Tsirelson's bound for a Bell operator with 5 + 4 observables

Hermitian operators Aᵢ on one system and Bⱼ on another all square to 1. Let E₀ be the least mean of H over all such operators and all states. Does the bound for numbers ±1 still hold?
  (a) H = A₁(B₁ + B₂ + B₃) + A₂(B₁ + B₂ − B₄) + A₃(B₁ − B₃) + A₄(B₁ − B₃) + A₅(B₂ − B₄)
  (b) H = A₁(B₁ + B₂ + B₃) + A₂(B₁ − B₂ − B₄) + A₃(B₁ − B₃) + A₄(B₁ + B₃) + A₅(B₂ − B₄)
  (c) H = A₁(B₁ + B₂ + 2B₃) + A₂(B₁ − B₂ − 2B₄) + A₃(2B₁ − 2B₃) + A₄(B₁ + B₃) + A₅(B₂ + 2B₄)
  (d) H = A₁(B₁ + B₂ + B₃) + A₂(B₁ + B₂ + B₄) + A₃(B₁ − B₃) + A₄(B₁ + B₃) + A₅(B₂ + B₄)

Bounds are rounded outwards (lower ones down, upper ones up). Percentages come from the rounded numbers as printed.

(a) Write H = Σ AᵢCᵢ. With numbers ±1, the best A's give −Σ|Cᵢ|, and B₁ = 1 loses nothing. The signs of the B's give Σ|Cᵢ| = 4 for ++++, 8 for +++−, 6 for ++−+, 10 for ++−−, 4 for +−++, 2 for +−+−, 8 for +−−+, 6 for +−−−. So classically H ≥ −10.

For operators, with braces for anticommutators,
  C₁² = 3 + {B₁, B₂} + {B₁, B₃} + {B₂, B₃}
  C₂² = 3 + {B₁, B₂} − {B₁, B₄} − {B₂, B₄}
  C₃² = 2 − {B₁, B₃}
  C₄² = 2 − {B₁, B₃}
  C₅² = 2 − {B₂, B₄}
Weights are chosen roughly in proportion to 1/√⟨Cᵢ²⟩ at a numerical minimum of ⟨H⟩. The anticommutators cancel or fit into squares: W = 3C₁² + 2C₂² + 3C₃² + 3C₄² + 3C₅² = 33 + 5{B₁, B₂} − 3{B₁, B₃} − 2{B₁, B₄} + 3{B₂, B₃} − 5{B₂, B₄} = 59 − [(1/2)(3B₁ − 3B₂ + 2B₃)² + (1/10)(5B₁ − B₂ + 4B₄)² + (27/5)(B₂ + B₄)²] ≤ 59. As ⟨AᵢCᵢ⟩² ≤ ⟨Cᵢ²⟩, Cauchy–Schwarz gives ⟨H⟩² ≤ (1/3 + 1/2 + 1/3 + 1/3 + 1/3)·59 = 649/6, and E₀ ≥ −10.4004.

In a singlet, spin components along unit vectors a and b have the mean product −a·b, so an Aᵢ along Cᵢ gives minus its length. With Pauli matrices Z and X, take B₁ = Z, B₂ = (4/5)Z + (3/5)X, B₃ = −(3/5)Z + (4/5)X, B₄ = −(4/5)Z − (3/5)X. Then
  C₁ = (6/5)Z + (7/5)X, of length √85/5
  C₂ = (13/5)Z + (6/5)X, of length √205/5
  C₃ = (8/5)Z − (4/5)X, of length 4√5/5
  C₄ = (8/5)Z − (4/5)X, of length 4√5/5
  C₅ = (8/5)Z + (6/5)X, of length 2
and ⟨H⟩ ≤ −10.2851, which breaks the classical bound.

Hence −10.4004 ≤ E₀ ≤ −10.2851, a gap of 40% of the trial state's violation of the classical bound (10.2851 − 10 = 0.2851).

(b) The signs of the B's give Σ|Cᵢ| = 6 for ++++, 8 for +++−, 4 for ++−+, 6 for ++−−, 6 for +−++, 6 for +−+−, 6 for +−−+, 6 for +−−−. So classically H ≥ −8.

For operators,
  C₁² = 3 + {B₁, B₂} + {B₁, B₃} + {B₂, B₃}
  C₂² = 3 − {B₁, B₂} − {B₁, B₄} + {B₂, B₄}
  C₃² = 2 − {B₁, B₃}
  C₄² = 2 + {B₁, B₃}
  C₅² = 2 − {B₂, B₄}
Then W = 2C₁² + 3C₂² + 4C₃² + 3C₄² + 3C₅² = 35 − {B₁, B₂} + {B₁, B₃} − 3{B₁, B₄} + 2{B₂, B₃} = 46 − [(1/4)(3B₁ + 4B₄)² + (1/2)(B₁ + 2B₂ − 2B₃)² + (1/4)B₁²] ≤ 46. So ⟨H⟩² ≤ (1/2 + 1/3 + 1/4 + 1/3 + 1/3)·46 = 161/2, and E₀ ≥ −√322/2 ≥ −8.9722.

Take B₁ = Z, B₂ = (1/2)Z + (√3/2)X, B₃ = (1/2)Z + (√3/2)X, B₄ = −Z. Then
  C₁ = 2Z + √3 X, of length √7
  C₂ = (3/2)Z − (√3/2)X, of length √3
  C₃ = (1/2)Z − (√3/2)X, of length 1
  C₄ = (3/2)Z + (√3/2)X, of length √3
  C₅ = (3/2)Z + (√3/2)X, of length √3
and ⟨H⟩ = −1 − 3√3 − √7 ≤ −8.8419, which breaks the classical bound.

Hence −8.9722 ≤ E₀ ≤ −8.8419, a gap of 15% of the trial state's violation of the classical bound (8.8419 − 8 = 0.8419).

(c) The signs of the B's give Σ|Cᵢ| = 11 for ++++, 9 for +++−, 9 for ++−+, 7 for ++−−, 5 for +−++, 11 for +−+−, 7 for +−−+, 13 for +−−−. So classically H ≥ −13.

For operators,
  C₁² = 6 + {B₁, B₂} + 2{B₁, B₃} + 2{B₂, B₃}
  C₂² = 6 − {B₁, B₂} − 2{B₁, B₄} + 2{B₂, B₄}
  C₃² = 8 − 4{B₁, B₃}
  C₄² = 2 + {B₁, B₃}
  C₅² = 5 + 2{B₂, B₄}
Then W = 2C₁² + 2C₂² + 2C₃² + 5C₄² + 2C₅² = 60 + {B₁, B₃} − 4{B₁, B₄} + 4{B₂, B₃} + 8{B₂, B₄} = 90 − [(1/3)(3B₁ − B₃ + 4B₄)² + (2/3)(−3B₂ + 2B₃ + B₄)² + 6(B₂ − B₄)²] ≤ 90. So ⟨H⟩² ≤ (1/2 + 1/2 + 1/2 + 1/5 + 1/2)·90 = 198, and E₀ ≥ −3√22 ≥ −14.0713.

Take B₁ = Z, B₂ = −(3/5)Z − (4/5)X, B₃ = −X, B₄ = −(4/5)Z − (3/5)X. Then
  C₁ = (2/5)Z − (14/5)X, of length 2√2
  C₂ = (16/5)Z + 2X, of length 2√89/5
  C₃ = 2Z + 2X, of length 2√2
  C₄ = Z − X, of length √2
  C₅ = −(11/5)Z − 2X, of length √221/5
and ⟨H⟩ ≤ −13.8178, which breaks the classical bound.

Hence −14.0713 ≤ E₀ ≤ −13.8178, a gap of 31% of the trial state's violation of the classical bound (13.8178 − 13 = 0.8178).

(d) The signs of the B's give Σ|Cᵢ| = 10 for ++++, 6 for +++−, 8 for ++−+, 4 for ++−−, 4 for +−++, 6 for +−+−, 4 for +−−+, 6 for +−−−. So classically H ≥ −10.

For operators,
  C₁² = 3 + {B₁, B₂} + {B₁, B₃} + {B₂, B₃}
  C₂² = 3 + {B₁, B₂} + {B₁, B₄} + {B₂, B₄}
  C₃² = 2 − {B₁, B₃}
  C₄² = 2 + {B₁, B₃}
  C₅² = 2 + {B₂, B₄}
Then W = 2C₁² + 2C₂² + 6C₃² + 3C₄² + 3C₅² = 36 + 4{B₁, B₂} − {B₁, B₃} + 2{B₁, B₄} + 2{B₂, B₃} + 5{B₂, B₄} = 60 − [(B₁ − 2B₂ + B₃)² + (2B₁ − B₂ − B₄)² + 6(B₂ − B₄)²] ≤ 60. So ⟨H⟩² ≤ (1/2 + 1/2 + 1/6 + 1/3 + 1/3)·60 = 110, and E₀ ≥ −√110 ≥ −10.4881.

Take B₁ = Z, B₂ = Z, B₃ = (3/5)Z + (4/5)X, B₄ = Z. Then
  C₁ = (13/5)Z + (4/5)X, of length √185/5
  C₂ = 3Z, of length 3
  C₃ = (2/5)Z − (4/5)X, of length 2√5/5
  C₄ = (8/5)Z + (4/5)X, of length 4√5/5
  C₅ = 2Z, of length 2
and ⟨H⟩ ≤ −10.4035, which breaks the classical bound.

Hence −10.4881 ≤ E₀ ≤ −10.4035, a gap of 21% of the trial state's violation of the classical bound (10.4035 − 10 = 0.4035).